Casimir bounds for Cu₉ as a 9-site fragment of the face-centred cubic lattice

All 9 sites are Cu²⁺ (s = 1/2). H = Σ J Sᵢ·Sⱼ over 10 bonds (model values, cm⁻¹):
J = 30 on 1–2, 1–4, 2–5, 3–5, 4–6, 5–8, 5–9, 6–8, 7–8, 8–9
Bound E₀, the lowest of its 512 energies, by splitting H into solvable pieces.

Bounds are rounded outwards (lower ones down, upper ones up). Gaps, the slack and its shares come from the printed numbers.

If H is a sum of pieces, E₀ is at least the sum of their lowest eigenvalues. S(A) sums the spins on the sites A, so S(A)² = Σ s(s+1) + 2Σ Sᵢ·Sⱼ. Two such spins of sizes a and b, coupled to c (written a ⊗ b → c), have S(A)·S(B) = [c(c+1) − a(a+1) − b(b+1)]/2. Images are under (1 4)(2 6)(3 7)(5 8).

Minimizing each bond, E₀ ≥ −10×30×(1/2)×(1/2 + 1) = −225. That would need S₅·S(2,3,8,9) = −4×0.75 = −3, below its minimum −1.5.

A star is a site with some of its neighbours. A linear program shares the couplings among stars:
  15 S₅·S(2,3,9) ≥ −15×(1/2)×(3/2 + 1) = −18.75; likewise S₈·S(6,7,9)
  15 S₅·S(3,8,9) ≥ −15×(1/2)×(3/2 + 1) = −18.75; likewise S₈·S(5,7,9)
  15 S₁·S(2,4) ≥ −15×(1/2)×(1 + 1) = −15; likewise S₄·S(1,6)
  15 S₂·S(1,5) ≥ −15×(1/2)×(1 + 1) = −15; likewise S₆·S(4,8)
Pairs in several pieces get their full J: 2×15 = 30 on 1–2, 1–4, 2–5, 3–5, 5–8, 5–9 (and pairs equivalent by symmetry). So E₀ ≥ −2×18.75 − 2×18.75 − 2×15 − 2×15 = −135. Triangles such as S(5,8,9)² gain nothing.

S(A)², S(B)² and S(A)·S(B) commute, so mixed pieces are solvable too, bonded or not:
  15 S₅·S(2,3,8,9) + 1.875 S(2,3,8,9)² is least at 1/2 ⊗ 2 → 3/2: 15×(−1.5) + 1.875×6 = −11.25 [2 images]
  −3.75 S(2,3)·S(8,9) − 1.875 S(2,3)² + 1.875 S(8,9)² is least at 1 ⊗ 1 → 2: −3.75×1 − 1.875×2 + 1.875×2 = −3.75 [2 images]
  7.5 S₅·S(2,3,9) ≥ −7.5×(1/2)×(3/2 + 1) = −9.375; likewise S₈·S(6,7,9)
  7.5 S(1,2,4)² ≥ 7.5×(1/2)×(3/2) = 5.625; likewise S(1,4,6)²
  3.75 S(1,2,5)² ≥ 3.75×(1/2)×(3/2) = 2.8125; likewise S(4,6,8)²
  7.5 S₁·S₂ ≥ −7.5×(1/2)×(1/2 + 1) = −5.625; likewise S₄·S₆
  −7.5 S₁·S₅ ≥ −7.5×(1/2)×(1/2) = −1.875; likewise S₄·S₈
  −15 S₁·S₆ ≥ −15×(1/2)×(1/2) = −3.75; likewise S₂·S₄
  7.5 S₃·S₅ ≥ −7.5×(1/2)×(1/2 + 1) = −5.625; likewise S₇·S₈
Pairs in several pieces get their full J: 15 + 2×7.5 = 30 on 1–2, 2–5, 3–5; 2×15 = 30 on 1–4, 5–8; 7.5 − 7.5 = 0 on 1–5; 15 − 15 = 0 on 1–6; 3.75 − 3.75 = 0 on 2–3, 2–8, 2–9, 3–8, 3–9; 15 + 7.5 + 2×3.75 = 30 on 5–9 (and pairs equivalent by symmetry). Subtract the squares' s(s+1) terms, 82.5×0.75 = 61.875. So E₀ ≥ −2×11.25 − 2×3.75 − 2×9.375 + 2×5.625 + 2×2.8125 − 2×5.625 − 2×1.875 − 2×3.75 − 2×5.625 − 61.875 = −127.5.

Any state's mean energy bounds E₀ from above. A collinear state with 2, 3, 4, 8 down frustrates 5–9 and gives −9×7.5 + 7.5 = −60. In a coupled state Sᵢ acts as gᵢS(A) (projection theorem), with g = 1 at first. Joining A to B adds the energy K times the product S(A)·S(B), where K = Σ J gᵢgⱼ over the bonds between them:
  Align S(2,3) to 1: g = 1/2.
  Align S(6,7) to 1: g = 1/2.
  S(2,3) with S₅, 1 ⊗ 1/2 → 1/2: product (0.75 − 2 − 0.75)/2 = −1, K = 2×30×(1/2) = 30, energy −30; g scales by (2 − 1)/0.75 = 4/3 and −1/3.
  S(2,3,5) with S₄, 1/2 ⊗ 1/2 → 1: product (2 − 0.75 − 0.75)/2 = 0.25, K = 0, energy 0; g scales by 1/2 and 1/2.
  S₁ with S(2,3,4,5), 1/2 ⊗ 1 → 1/2: product (0.75 − 0.75 − 2)/2 = −1, K = 30×(1/3) + 30×(1/2) = 25, energy −25; g scales by (0.75 − 1)/0.75 = −1/3 and 4/3.
  S(1…5) with S(6,7), 1/2 ⊗ 1 → 1/2: product (0.75 − 0.75 − 2)/2 = −1, K = 30×(1/2)×(2/3) = 10, energy −10; g scales by (0.75 − 1)/0.75 = −1/3 and 4/3.
  S(1…7) with S₉, 1/2 ⊗ 1/2 → 1: product (2 − 0.75 − 0.75)/2 = 0.25, K = 30×(2/27) = 20/9, energy 5/9; g scales by 1/2 and 1/2.
  S(1…7,9) with S₈, 1 ⊗ 1/2 → 1/2: product (0.75 − 2 − 0.75)/2 = −1, K = 30×(1/27) + 2×30×(1/3) + 30×(1/2) = 325/9, energy −325/9.
So E₀ ≤ −30 − 25 − 10 + 5/9 − 325/9 = −905/9, with S = 1/2.

method | certified E₀ | relative gap to −111.72
10 bonds | ≥ −225.00 | 101%
+ 27 stars | ≥ −135.00 | 21%
+ 1 triangle | ≥ −135.00 | 21%
18 pieces as above | ≥ −127.50 | 14%
best mixed pieces found (0.2 s) | ≥ −124.77 | 12%
SDP, ⟨O†O⟩ ≥ 0 for O linear in the spins (20 moments, <0.1 s) | ≥ −189.29 | 69%
SDP, O quadratic (218 moments, 0.1 s) | ≥ −112.39 | 0.60%
collinear | ≤ −60.00 | 46%
coupled | ≤ −100.55 | 10%
diagonalization (blocks ≤ 48, <0.1 s) | −111.73 to −111.72 | 0

Uncertified ⟨Sᵢ·Sⱼ⟩, averaged over images, in the ground state (coupled state in brackets): −0.598 (−0.333) on 1–2, −0.302 (−0.500) on 1–4, −0.258 (−0.417) on 2–5, −0.577 (−0.417) on 3–5, −0.096 (−0.037) on 5–8, −0.230 (−0.241) on 5–9. The last split's slack, −111.72 + 127.5 = 15.78, divides among its pieces by how far their means in that state (from unrounded correlations) exceed their minima:
piece | mean | minimum | share with images
7.5 S₅·S(2,3,9) | −8.0 | −9.375 | 17%
7.5 S₃·S₅ | −4.33 | −5.625 | 16%
7.5 S₁·S₂ | −4.5 | −5.625 | 14%
−15 S₁·S₆ | −2.76 | −3.75 | 13%
−3.75 S(2,3)·S(8,9) − 1.875 S(2,3)² + 1.875 S(8,9)² | −2.94 | −3.75 | 10%
15 S₅·S(2,3,8,9) + 1.875 S(2,3,8,9)² | −10.57 | −11.25 | 9%
−7.5 S₁·S₅ | −1.21 | −1.875 | 8%
7.5 S(1,2,4)² | 6.13 | 5.625 | 6%
3.75 S(1,2,5)² | 3.23 | 2.8125 | 5%
Rounding makes the shares total 98%.

Diagonalization finds S = 1/2 for the ground state. It puts other total spins, led by 3/2, above −101.07, so at least 10.65 cm⁻¹ higher.